Delsarte–Yudin and Cohn–Woo three-point bounds for 92 particles on the sphere S⁹ with the image-screened repulsion 1/r − 1/√(r² + 1.44)

N = 92 classical particles lie on the unit sphere in ℝ¹⁰, and r is the chord between two. The energy E sums 1/r − 1/√(r² + 1.44) over all 4186 pairs, and E₀ is its minimum.

Bounds are rounded outwards (lower ones down, upper ones up). The percentages that pairs and triples leave or close come from the printed bounds.

Write 1/r − 1/√(r² + 1.44) as f(t), with t = x·y = 1 − r²/2. The zonal polynomials of S⁹ are P₁ = t, P₂ = (10t² − 1)/9, P₃ = (4t³ − t)/3, P₄ = (56t⁴ − 24t² + 1)/33, P₅ = (224t⁵ − 140t³ + 15t)/99, … By the addition theorem, each structure factor S_k = 1 + (1/46) Σ_pairs P_k(t) is a sum of squares. For h = Σ c_k P_k,
E = 4232 c₀ − 46 h(1) + Σ_pairs (f − h) + 46 Σ_(k≥1) c_k S_k,
so E₀ ≥ 4232 c₀ − 46 h(1) if h ≤ f and c₁, c₂, … ≥ 0.

Where should h touch f? The uniform moments are ⟨t^j⟩ = 0, 1/10, 0, 1/40, 0, … If S₁ to S_m vanished, a particle's 91 partners would have Σ t^j = 92⟨t^j⟩ − 1 = −1, 41/5, −1, 13/10, −1, … up to j = m. Rule m, the Gauss or Radau quadrature for these sums, puts w partners at each root t of a polynomial. As f's derivatives are nonnegative, its Hermite interpolant there is an h ≤ f. Each has c_k ≥ 0, and proves E₀ ≥ 46 Σ w f. The last column is the rule's own 1 + Σ w P_(m+1)(t), which no real configuration can make negative. All entries are calculated from the unrounded t and w.
m | polynomial | t (w) | f(t) | lower bound | S_(m+1)
1 | 91t + 1 | −0.011 (91) | 0.1658 | 694.0 | −9.1
2 | (t + 1)(25t − 2) | −1 (7.67), 2/25 (83.33) | 0.07125, 0.1851 | 734.4 | −8.8
3 | 45t² + 5t − 4 | −0.359 (38.81), 0.248 (52.19) | 0.1162, 0.2325 | 765.54 | −0.78
4 | (t + 1)(24t² + t − 2) | −1 (0.66), −0.310 (42.51), 0.269 (47.83) | 0.07125, 0.1215, 0.2399 | 767.49 | 0.65
At m = 5, 36t³ + 60t² + t − 5 has a root outside (−1, 1). Rule 4 has S₆ = 2.8, S₇ = 0.15, S₈ = 1.1, S₉ = 0.43, S₁₀ = 1.9, and nothing negative up to k = 18, so by duality those degrees add nothing.

For an explicit h of degree 4, round the nodes to −1, −0.3, −0.3, 0.3, 0.3 (doubled where h is tangent). Calculated unrounded and shown to 5 decimals, f's divided differences are
order 0: 0.07125, 0.12266, 0.12266, 0.25176, 0.25176
order 1: 0.07343, 0.11538, 0.21518, 0.39474
order 2: 0.05993, 0.16633, 0.29927
order 3: 0.08185, 0.22156
order 4: 0.10747
h = 0.07125 + 0.07343(t + 1) + 0.05993(t + 1)(t + 0.3) + 0.08185(t + 1)(t + 0.3)² + 0.10747(t + 1)(t + 0.3)²(t − 0.3)
= 0.16713 + 0.19524t + 0.21346t² + 0.22156t³ + 0.10747t⁴
= 0.19116 + 0.25063 P₁ + 0.23356 P₂ + 0.16617 P₃ + 0.06333 P₄.
Here f − h = (t + 1)(t + 0.3)²(t − 0.3)² f⁽⁵⁾(ξ)/120 ≥ 0, h(1) = 0.90485 and E₀ ≥ 767.3.

Could real particles follow rule 4? Call its shells A, B, C. The polynomials ℓ_a = Σ ℓ_ak P_k that are 1 on shell a and 0 on the others are 0.019 + 0.0476 P₁ + 1.0286 P₂, 0.4223 − 1.8319 P₁ − 2.2542 P₂, 0.5587 + 1.7843 P₁ + 1.2256 P₂. Sums of their products would be uniform averages, so a pair in shell c, at t, would carry 92 Σ ℓ_ak ℓ_bk P_k(t)/n_k − ℓ_a(1)δ_bc − ℓ_b(1)δ_ac triangles with the other sides a and b, where n_k = 1, 10, 54 counts harmonics. The table uses the unrounded t and ℓ, and takes each triangle on one of its sides.
ab on c | Gram determinant | count
AA on A | −4 | −0.376
AB on A | −1.717 | 1.256
AC on A | −0.535 | −1.224
BB on A | −0.385 | −5.813
BC on A | −0.002 | 47.069
CC on A | −0.289 | 1.985
BB on B | 0.651 | 14.117
BC on B | 0.787 | 27.485
CC on B | 0.715 | 19.618
CC on C | 0.822 | 29.367
The count is negative for AA on A, AC on A and BB on A. The count is positive, although a negative determinant forbids the triangle, for AB on A, BC on A and CC on A.

For three distinct particles x, y, z let u = x·y, v = x·z, p = y·z − uv and q = (1 − u²)(1 − v²). The zonal polynomials of the azimuths about x become Q₀ = 1, Q₁ = p, Q₂ = (9p² − q)/8, Q₃ = (11p³ − 3pq)/8, Q₄ = (143p⁴ − 66p²q + 3q²)/80, Q₅ = (39p⁵ − 26p³q + 3pq²)/16, … Averaged over triples, M_k[i, j] = 90⟨u^i v^j Q_k⟩ + ⟨u^(i+j) (1 − u²)^k⟩ is positive semidefinite, by the same addition theorem, and the Gram determinant requires q ≥ p². A semidefinite program adds this up to total degree D, and interval arithmetic verifies its bound.
D | moments | nearest shells t (w) with w > 0.06, uncertified | lower bound | seconds
8 | 40 | −1 (0.6), −0.74 (0.1), −0.31 (42.5), 0.27 (47.8) | 767.56 | 0.5
10 | 66 | −1 (0.4), −0.87 (0.5), −0.33 (28.1), −0.25 (14.9), 0.27 (47.1) | 767.70 | 0.97
12 | 101 | …, −0.86 (0.1), −0.57 (2.3), −0.29 (40.8), 0.07 (1.6), 0.28 (45.7) | 767.800 | 3.6
14 | 146 | …, −0.57 (2), −0.3 (38.2), −0.15 (3.1), 0.13 (3.4), 0.28 (43.7) | 767.856 | 6.5
16 | 203 | …, −0.39 (4.1), −0.28 (37), 0.1 (1.5), 0.24 (13.3), 0.29 (32.4) | 767.864 | 29

The best of 607 numerical descents has, numerically, 17 kinds of site, with t from −0.994 to 0.405. Its verified energy gives 767.864 ≤ E₀ ≤ 768.753. Random positions average 814.21, so the correlation energy (the amount that the upper bound saves) is 45.46. Pairs alone leave 2.8% of the correlation energy. Triples close 5.5% of that at D = 8, 16.6% at D = 10, 24.5% at D = 12, 29.0% at D = 14 and 29.6% at D = 16, leaving 2.0%.

At D = 12 the gain over pairs (uncertified) falls to 27% without M₁, 44% without M₂ and 25% without M₃. It stays above 95% without any one of q ≥ p², M₀, M₄ and M₅. These tests don't cover the other constraints. At D = 16, S₁ to S₆ are 0, 0.00036, 0, 0.046, 0.74, 2.5 in the relaxed optimum (where 0 means under 10⁻⁴) and 8.9×10⁻¹⁰, 0.0065, 0.00062, 0.10, 1.0, 2.0 in the trial. On the trial, the certificate's slack comes from penalized triangles (34%), M₃ (28%), M₂ (19%), M₄ (13%) and smaller terms (6%). No pair's slack can exceed the gap, so interval bounds on it show that a ground state has every r ≥ 0.2.